Ground state of 26 particles with the Coulomb repulsion 1/r on a ring torus

26 identical classical particles lie on the torus (ρ − 1.25)² + z² = 1 (ρ is the distance from the z axis). Each of the 325 pairs adds v = 1/r, with r the straight-line distance. Enclose the lowest energy E₀ over all configurations.

Bounds are rounded outwards (lower ones down, upper ones up). Gaps come from the printed bounds.

The tangent in r² at r = 3.25 gives v ≥ 0.46153 − 0.014566r² (rounded outwards). All points lie in a ball of squared radius 5.0625, so Σ_pairs r² ≤ 3422.25, and E₀ ≥ 100.1. A regular 26-gon at ρ = 2.25 has the distances 0.542, 1.077, 1.596, 2.091, 2.556, 2.984, 3.368, 3.703, 3.985, 4.208, 4.369, 4.467, 4.5. Unrounded, they give v = 1.84, 0.929, 0.627, 0.478, 0.391, 0.335, 0.297, 0.270, 0.251, 0.238, 0.229, 0.224, 0.222, so E₀ ≤ 161.8.

The best of 600 numerical descents (point group C2), with its particles grouped by place on the meridian, and with distances and energies from the unrounded positions:
particles | ρ | z | azimuths φ (°) | nearest r | Σv within
7 | 1.62 to 1.97 | 0.69 to 0.93 | 37 81 121 167 219 276 329 | 1.13 to 1.26 | 9.47
12 | 2.13 to 2.25 | −0.47 to 0.47 | 0 26 57 108 140 165 192 222 249 276 304 333 | 1.13 to 1.17 | 26.43
7 | 1.62 to 1.97 | −0.93 to −0.69 | 45 84 129 197 249 307 358 | 1.13 to 1.26 | 9.47
Pairs between rows add 36.43 (1 with 2), 18.21 (1 with 3), 36.43 (2 with 3). The total, verified and rounded up, gives E₀ ≤ 136.44.

Let K(x, x′) = Σ_m K_m(s, s′) cos m(φ − φ′), s being the place on the meridian. If each K_m is a positive semidefinite form in a few functions of s, then Σ_ij K, with i = j included, is a sum of squares. Subtracting it and sharing the one-body terms among the pairs gives E₀ ≥ 325 min [v − 2K(x, x′) + W(x) + W(x′)] with W = −K(x, x)/25. With functions adapted to the trial configuration above, a semidefinite program picks K at sampled positions, and the minimum is then bounded rigorously on small cells that cover all positions. Its dual, the relaxed optimum, is a pair distribution that no configuration need have. The table gives its (uncertified) particle count and mean z in zones cut midway between the rows above. Gaps are relative to 26a|v′(a)| = 22.2, with a = 1.17 the median nearest distance.
functions for m = 0, 1, … | relaxed optimum | lower bound | gap | seconds
4 3 2 1 | 1.76 at 0.84, 22.59 at ≈0, 1.65 at −0.88 | 126.1 | 47% | 4.6
6 4 3 2 2 1 | 8.53 at 0.76, 9.31 at −0.03, 8.16 at −0.76 | 133.41 | 14% | 5.4
8 7 5 4 3 3 2 1 1 | 6.67 at 0.85, 13.29 at −0.03, 6.04 at −0.88 | 135.95 | 2.2% | 5.2
12 9 9 7 6 5 5 4 3 2 2 1 | 7.45 at 0.88, 11.11 at ≈0, 7.44 at −0.88 | 136.30 | 0.63% | 9.6
13 12 11 10 8 8 7 6 5 4 4 3 2 1 1 | 7.08 at 0.88, 11.83 at ≈0, 7.09 at −0.88 | 136.32 | 0.54% | 17

Of the best kernel's gap of 0.12 (with shares from unrounded values), 17% is the trial's Σ_ij K, led by m = 2 (6%). Passing from sampled positions to whole cells loses 40%, and the rest is pairs above the minimum.

In all, 136.32 ≤ E₀ ≤ 136.44, a gap of 0.54% against the tangent's 164%.